Bose–Hubbard model on the ABB chain at filling 1

Each site of the infinite ABB chain (the pattern A, B, B repeats) holds any number of bosons, n = b†b. An A site (1/3 of all) has 2 AB bonds, and a B site has 1 AB bond and 1 BB bond.
H = −Σ_AB K_ij − 3 Σ_BB K_ij + Σ u_i, with K_ij = b_i†b_j + h.c. and u = (3/2)n(n − 1), to which B sites add (2/3)n.
Bound e, the lowest energy per site at mean density ⟨n⟩ = 1.

Bounds and percentage ranges are rounded outwards (lower ends down, upper ends up), and the tail's coefficients down. Gaps and other percentages come from the printed numbers.

Anderson's bound writes H as a sum of overlapping cluster Hamiltonians h, each at least its lowest level. A chemical potential handles the density: replacing u by v = u + 0.6n shifts e by 0.6. Each h conserves N = Σ n, so small N can be diagonalized (levels at or near the minimum are rounded down, to certified floors). For the tail of large N, h is bounded by a sum of one-site floors, since ±K_ij ≤ n_i + n_j.
An AB bond, from A to B, has h = −K₁₂ + ½v₁ + ¼v₂. On |0, 2⟩, |1, 1⟩, |2, 0⟩ it is [83/60, −√2, 0; −√2, 37/60, −√2; 0, −√2, 2.1]. For N = 0…3 the lowest levels are 0, −0.692, −0.9162, −0.651. For whole n the floor is 0.75n² − 1.45n ≥ 0.7n − 1.4 on A and 0.375n² − (127/120)n ≥ 0.7n − 121/60 on B, so h ≥ 0.7N − 41/12, which is at least −0.6167 from N = 4 on.
A BB bond has h = −3K₁₂ + ¾(v₁ + v₂). On |1, 1⟩, |2, 0⟩ (symmetrized) it is [1.9, −6; −6, 4.15]. For N = 0…4 the lowest levels are 0, −2.05, −3.0796, −3.037, −1.906. For whole n the floor is 1.125n² − 3.175n ≥ 2n − 5.85 on each end, so h ≥ 2N − 11.7, which is at least −1.7 from N = 5 on.
So e ≥ −0.6 + 2/3 × (−0.9162) + 1/3 × (−3.0796) ≥ −2.238.

For the star of bonds around an A site, let h be 0.55u + 0.19n at the centre, plus the mean of 0.1u + 0.38n − 0.78K over its 2 AB neighbours. For N = 0…7 the lowest levels are 0, −0.345, −0.4568, −0.4571, −0.366, −0.19, 0.066, 0.4. For whole n the floor is 0.825n² − 1.415n ≥ 0.3n − 0.89 on the centre and 0.075n² − (29/120)n ≥ 0.3n − 29/30 on each of 2 tips, so h ≥ 0.3N − 847/300, which is at least −0.4234 from N = 8 on.
For the star of bonds around a B site, let h be 0.65u + 0.14n at the centre, plus 0.225u + 0.365n − 0.61K for its AB neighbour, plus 0.3u + 0.59n − 1.5K for its BB neighbour. For N = 0…5 the lowest levels are 0, −0.977, −1.442, −1.5433, −1.317, −0.763. For whole n the floor is 0.975n² − 2.5117n ≥ 0.45n − 2.0234 on the centre, 0.3375n² − 0.5825n ≥ 0.45n − 0.715 on one tip and 0.45n² − 1.16n ≥ 0.45n − 1.42 on one tip, so h ≥ 0.45N − 4.1584, which is at least −1.4584 from N = 6 on.
The stars add up to H with u replaced by u + 0.92n, so e ≥ −0.92 + 1/3 × (−0.4571) + 2/3 × (−1.5433) ≥ −2.102.

Trial states bound e from above. The best Gutzwiller product of one-site states that was found has probabilities P(0), P(1), … ≈ 0.329, 0.523, 0.137, 0.011, <0.001, … with |⟨b⟩| = 0.86 on A, and 0.244, 0.477, 0.232, 0.043, 0.004, <0.001, … with |⟨b⟩| = 1.01 on B. From its unrounded amplitudes, on-site energy 1.4234 and hopping −3.2117 give e ≤ −1.788. Products of clusters of 2 and 1 sites, holding all the BB bonds, give −1.883. Matrix-product states of bond dimension 2, 4, 8 and 12 give −1.931, −1.956, −1.959 and −1.959.

In the table, a cluster's bonds first have equal weights within a class, each with its share of its ends. Then each u, n and bond gets its own weight. The chemical potential is optimized for every entry. Sectors up to the listed N are certified one by one, on symmetric states, which hold the lowest level by Perron–Frobenius. An asterisk means that the tail's floor is reached, so a higher N could do better. Gaps from the reweighted bounds to −1.959 are relative to T = 3.26, the size of the hopping energy in the matrix-product state.
clusters | sites | N ≤ | states in the largest sector | e ≥ (equal) | e ≥ (reweighted) | gap | seconds
bonds | 2, 2 | 24 | 25 | −2.237 | −2.224 | 8.1% | 0.3
stars | 3, 3 | 8 | 45 | −2.112 | −2.102 | 4.4% | 0.3
4 consecutive sites | 4, 4 | 21 | 2024 | −2.049 | −2.031* | 2.2% | 5
5 consecutive sites | 5, 5 | 26 | 27405 | −2.027 | −2.007* | 1.5% | 40
6 consecutive sites | 6, 6 | 23 | 98280 | −2.018 | −1.996 | 1.1% | 230

For the 6 consecutive sites, leaving the weights of n, of u or of the bonds unoptimized gives −1.997, −2.012 or −2.013. With all weights free, also making equivalent sites agree on every P(n) up to n = 4 is inconclusive, as that search ended with a weaker bound. Thus −1.996 ≤ e ≤ −1.959, and the Gutzwiller bound is too high by 5.2% to 6.4% of T.

With the hopping scaled by s, using reweighted 4 consecutive sites:
s | e ≥ | Gutzwiller e ≤ | its largest |⟨b⟩|
1/4 | 0.163 | 0.322 | 0.77
1/2 | −0.471 | −0.274 | 0.92
3/4 | −1.226 | −1.003 | 0.98
5/4 | −2.864 | −2.603 | 1.03
3/2 | −3.712 | −3.437 | 1.05
2 | −5.436 (limited by the tail) | −5.138 | 1.07
As e is concave in s, the true hopping energy at s = 1 is at least (−5.436 + 1.959)/1 = −3.477 and at most (−1.959 + 0.471)/0.5 = −2.976.